A donor in a parabolic dot

The confinement has ω_x = 0.1, ω_y = 0.5 and ω_z = 2. In effective atomic units and without spin, H = ½p² + 0.005x² + 0.125y² + 2z² − 1/r. Enclose E, the lowest level with even parity under x → −x, odd parity under y → −y and even parity under z → −z, in the 3D continuum.

Bounds, including intermediate ones, are rounded outwards (lower ones down, upper ones up). Gaps and percentages come from the printed numbers.

Expanded, H = H₀ − 1/r with H₀ = ½p² + 0.005x² + 0.125y² + 2z². Its normal modes have Ω = 0.1 along x; Ω = 0.5 along y, with one quantum of 0.5 for the odd parity; Ω = 2 along z. So its spectrum in the sector starts at E₀ = 1.8.

Dropping the harmonic terms leaves the Coulomb level n = 2, so E ≥ −1/8. Giving 0.165p² to the attraction puts its level n = 2 at −0.125/0.33. Then H₀ − 0.165p² starts at 1.8·√0.67 ≥ 1.4733. Together, E ≥ 1.0945. From above, the trial function r e^(−λr) with nℓ, abs(m) = 2p, 1 has ⟨H⟩ = 0.5λ² − 0.5λ + 3.57/λ², and λ = 1.8 gives E ≤ 1.8219.

To prove E ≥ ε, show that H − ε has no negative eigenvalue. For a share t of the kinetic energy, write H − ε = [t(p² + λ²)/2 − 1/r] + W. The bracket is diagonal in the Sturmians, which are Coulomb functions with the common exponent λ and ⟨1/r⟩ = 1. Its entries are tλn − 1, with n = radial nodes + ℓ + 1, so only the first few are negative. If W ≥ 0, then W ≥ WP(PWP)⁻¹PW for any projector P (Aronszajn), and with P on a few Sturmians that leaves a finite matrix. For one function φ, with w = ⟨s, Wφ⟩ on each Sturmian s, the determinant changes sign, so that one negative eigenvalue is lifted, if ⟨φ, Wφ⟩ + Σw²/(tλn − 1) < 0. Sturmians left out of a table have w = 0.

Take t = 0.186, λ = 2.2 and ε = 1.163. Then H₀ − 0.093p² starts at 1.8·√0.814 ≥ 1.6239. That is at least ε + tλ²/2 = 1.61312, so W ≥ 0. For the single Sturmian φ with nℓ, abs(m) = 2p, 1,
  Wφ = [3.5816/r − 3.583 + 0.005x² + 0.125y² + 2z²]φ.
The table has each operator's element between s and φ at λ = 1. By scaling, w is their sum with the weights −3.583/2.2 ≈ −1.6286, 0.005/2.2³ ≈ 4.6957e-4, 0.125/2.2³ ≈ 0.011739 and 2/2.2³ ≈ 0.18783, plus 3.5816 for s = φ.
s (nℓ, abs(m)) | overlap | x² | y² | z² | w | tλn − 1 | w²/(tλn − 1)
2p, 1 | 2 | 3 | 9 | 3 | 0.9949 | −0.1816 | −5.451
3p, 1 | −1 | −9/2 | −27/2 | −9/2 | 0.6228 | 0.2276 | 1.704
4p, 1 | 0 | 9√10/10 | 27√10/10 | 9√10/10 | 0.6361 | 0.6368 | 0.6354
4f, 3 | 0 | 6 | −6 | 0 | −0.06762 | 0.6368 | 0.0072
4f, 1 | 0 | −2√15/5 | −6√15/5 | 8√15/5 | 1.109 | 0.6368 | 1.931
5p, 1 | 0 | −3√5/10 | −9√5/10 | −3√5/10 | −0.1499 | 1.046 | 0.02148
5f, 3 | 0 | −3√2/2 | 3√2/2 | 0 | 0.02391 | 1.046 | 5.5e-4
5f, 1 | 0 | √30/10 | 3√30/10 | −2√30/5 | −0.3920 | 1.046 | 0.1469
The last column and ⟨φ, Wφ⟩ = 0.9949 add up to −0.0096 < 0. That lifts the bracket's only negative entry, so E ≥ 1.163.

Now P takes all Sturmians with n ≤ N. The upper bound is Rayleigh–Ritz's in the same shells, with its own λ, and both are checked in interval arithmetic.
N | functions | λ | t | lower | upper | gap/binding | seconds, given λ
2 | 1 | 2.2 | 0.186 | 1.163 | 1.83 | 1.2 | 0.03
3 | 2 | 1.7 | 0.251 | 1.188 | 1.70 | 0.92 | 0.02
4 | 5 | 2.4 | 0.154 | 1.212 | 1.37 | 0.29 | 0.03
6 | 14 | 3 | 0.105 | 1.227 | 1.277 | 0.090 | 0.03
8 | 30 | 3 | 0.103 | 1.2391 | 1.2544 | 0.028 | 0.04
11 | 70 | 3 | 0.1024 | 1.2444 | 1.2481 | 0.0067 | 0.09
15 | 168 | 4 | 0.0621 | 1.24585 | 1.24629 | 7.9e-4 | 0.2
21 | 440 | 4 | 0.06213 | 1.246124 | 1.246138 | 2.5e-5 | 2
The binding energy obeys 0.553862 ≤ E₀ − E ≤ 0.553876, and relative gaps use its lower end. The earlier lower bounds fall short of the best upper one by 248% (free atom), 27% (shared kinetic energy) and 15% (one-function projection).

Keeping only the lowest angular momenta, at N = 15 and the same λ, with t searched afresh:
max ℓ | its weight in ψ at N = 21 (uncertified) | lower | upper
1 | 0.8302 | 1.149 | 1.66
3 | 0.1403 | 1.215 | 1.341
5 | 0.0240 | 1.233 | 1.271
7 | 0.0044 | 1.2408 | 1.2526
9 | 8.8e-4 | 1.2442 | 1.2479

The best Ritz function's moments (uncertified), with the first trial's in brackets, are ⟨1/r⟩ ≈ 0.637 (0.900), ⟨x²⟩ ≈ 1.45 (0.463), ⟨y²⟩ ≈ 2.33 (1.39) and ⟨z²⟩ ≈ 0.242 (0.463).

Other levels, bounded the same way:
sector | level | lower | upper | level − E ≥ | ≤
even in x, even in y, even in z | 1 | 0.21989 | 0.21990 | −1.02625 | −1.02622
even in x, even in y, odd in z | 1 | 2.58237 | 2.58242 | 1.33623 | 1.33630
odd in x, even in y, even in z | 1 | 0.98945 | 0.99008 | −0.25669 | −0.25604

Varying a factor on the confining frequencies:
factor | E₀ | binding at least | at most
0.3 | 0.54 | 0.34009 | 0.34011
0.7 | 1.26 | 0.47686 | 0.47688
1 | 1.8 | 0.55386 | 0.55388
1.4 | 2.52 | 0.63988 | 0.63998